Counting the levels of a power plus a logarithm

In the continuum in three dimensions, H = −∇² + V(r) (ħ = 1, mass ½), with V(r) = r + 0.2 ln r. For E = 9, 7.4 and 6, limit the number N(ℓ) of levels below E with angular momentum ℓ, and the total Σ(2ℓ + 1)N(ℓ).

Limits and their constants are rounded outwards to the digits shown (lower ones down, upper ones up), before being turned into whole counts. The tables' limits and the percentages come from the printed numbers.

In t = ln r, N(ℓ) counts the levels of −d²/dt² − q below −λ², where λ = ℓ + ½ and q = r²(E − V). At E = 9, q = r²(9 − r − 0.2 ln r), which peaks at r ≈ 5.7 and vanishes at 8.57. As q ≤ 95.91 ≤ 10.5², only ℓ ≤ 9 can count (Hardy). Each nodal interval needs its own share of ∫q₊^p dt, where q₊ = max(q, 0) (Bargmann for p = 1, otherwise Glaser–Martin–Grosse–Thirring):
∫q₊ dt ≈ 108.59, times 1/2, gives N ≤ 54.30/λ
∫q₊² dt ≈ 7027.3, times 3/16, gives N ≤ 1318/λ³
∫q₊⁴ dt ≈ 4.4615×10⁷, times 945/8192, gives N ≤ 5147000/λ⁷
∫√q₊ dt ≈ 17.081, times 2/π, gives N ≤ 10.88, as V is monotonic (Calogero–Cohn)
Solvable wells in t, with y ∝ r^b, give both limits. Morse's c + A(2y − y²) has ⌈(√A − √(λ² − c))/|b| − ½⌉ levels. A negative count means none. Interval arithmetic proves:
(a) Aimed at ℓ = 0, y = (r/5.7)² allows q ≥ 95(2y − y²), so N ≥ ⌈4.373 − λ/2⌉.
(b) Aimed at ℓ = 0, y = (r/5.7)^(3/2) allows q ≤ 98(2y − y²), so N ≤ ⌈6.100 − 2λ/3⌉.
The table has the three integral limits that depend on λ, which are to be rounded down, and the lettered ones, which are to be rounded up. Then come the range that all the limits prove, Calogero and Cohn's included, and the true N from a validated node count.
ℓ | p=1 | p=2 | p=4 | (a) | (b) | proved | N
0 | 108.6 | 10600 | 659000000 | 4.12 | 5.77 | 5–6 | 5
1 | 36.2 | 391 | 302000 | 3.62 | 5.10 | 4–6 | 5
2 | 21.8 | 84.4 | 8440 | 3.12 | 4.44 | 4–5 | 4
3 | 15.6 | 30.8 | 800 | 2.62 | 3.77 | 3–4 | 4
4 | 12.1 | 14.5 | 138 | 2.12 | 3.10 | 3–4 | 3
5 | 9.88 | 7.93 | 33.9 | 1.62 | 2.44 | 2–3 | 2
6 | 8.36 | 4.80 | 10.5 | 1.12 | 1.77 | 2 | 2
7 | 7.24 | 3.13 | 3.86 | 0.62 | 1.10 | 1–2 | 1
8 | 6.39 | 2.15 | 1.61 | 0.12 | 0.44 | 1 | 1
9 | 5.72 | 1.54 | 0.74 | −0.38 | −0.23 | 0 | 0
The total, 175, is bracketed by 5 + 12 + 20 + 21 + 27 + 22 + 26 + 15 + 17 = 165 and 6 + 18 + 25 + 28 + 36 + 33 + 26 + 30 + 17 = 219. For ℓ ≤ 9, Bargmann alone allows 1039, and all the integrals 441. Numerically, as λ rises from ½, N drops at λ ≈ 1.79, 3.63, 5.43, 7.19 and 8.93. These have Σλ ≈ 26.97 and Σλ³ ≈ 1297, which are 50% and 98% of their Lieb–Thirring limits, 54.30 and 1318.

At E = 7.4, q = r²(7.4 − r − 0.2 ln r), which peaks at r ≈ 4.7 and vanishes at 7.01. As q ≤ 52.82 ≤ 7.5², only ℓ ≤ 6 can count. The integrals are about 59.882, 2134.0, 4108700 and 12.695, so N ≤ 29.95/λ, 400.2/λ³, 474000/λ⁷ and 8.09.
(a) Aimed at ℓ = 0, y = (r/4.7)² allows q ≥ 52(2y − y²), so N ≥ ⌈3.105 − λ/2⌉.
(b) Aimed at ℓ = 0, y = (r/4.7)^(3/2) allows q ≤ 54(2y − y²), so N ≤ ⌈4.399 − 2λ/3⌉.
ℓ | p=1 | p=2 | p=4 | (a) | (b) | proved | N
0 | 59.9 | 3210 | 60700000 | 2.85 | 4.07 | 3–5 | 4
1 | 19.97 | 119 | 27800 | 2.35 | 3.40 | 3–4 | 3
2 | 11.98 | 25.7 | 777 | 1.85 | 2.74 | 2–3 | 3
3 | 8.56 | 9.34 | 73.7 | 1.35 | 2.07 | 2–3 | 2
4 | 6.66 | 4.40 | 12.7 | 0.85 | 1.40 | 1–2 | 2
5 | 5.45 | 2.41 | 3.12 | 0.35 | 0.74 | 1 | 1
6 | 4.61 | 1.46 | 0.97 | −0.15 | 0.07 | 0 | 0
The total, 71, is bracketed by 3 + 9 + 10 + 14 + 9 + 11 = 56 and 5 + 12 + 15 + 21 + 18 + 11 = 82.

At E = 6, q = r²(6 − r − 0.2 ln r), which peaks at r ≈ 3.8 and vanishes at 5.65. As q ≤ 27.93 ≤ 5.5², only ℓ ≤ 4 can count. The integrals are about 31.715, 597.48, 321520 and 9.2480, so N ≤ 15.86/λ, 112.1/λ³, 37090/λ⁷ and 5.89.
(a) Aimed at ℓ = 3, y = (r/3.8)² allows q ≥ −0.13 + 28(2y − y²), so N ≥ ⌈2.145 − √(λ² + 0.13)/2⌉.
(b) Aimed at ℓ = 0, y = (r/3.9)² allows q ≥ 27(2y − y²), so N ≥ ⌈2.098 − λ/2⌉.
(c) Aimed at ℓ = 0, y = (r/3.8)^(3/2) allows q ≤ 28(2y − y²), so N ≤ ⌈3.028 − 2λ/3⌉.
ℓ | p=1 | p=2 | p=4 | (a) | (b) | (c) | proved | N
0 | 31.8 | 897 | 4750000 | 1.83 | 1.84 | 2.70 | 2–3 | 3
1 | 10.6 | 33.3 | 2180 | 1.37 | 1.34 | 2.03 | 2–3 | 2
2 | 6.35 | 7.18 | 60.8 | 0.88 | 0.84 | 1.37 | 1–2 | 2
3 | 4.54 | 2.62 | 5.77 | 0.38 | 0.34 | 0.70 | 1 | 1
4 | 3.53 | 1.24 | 0.993 | −0.12 | −0.16 | 0.03 | 0 | 0
The total, 26, is bracketed by 2 + 6 + 5 + 7 = 20 and 3 + 9 + 10 + 7 = 29.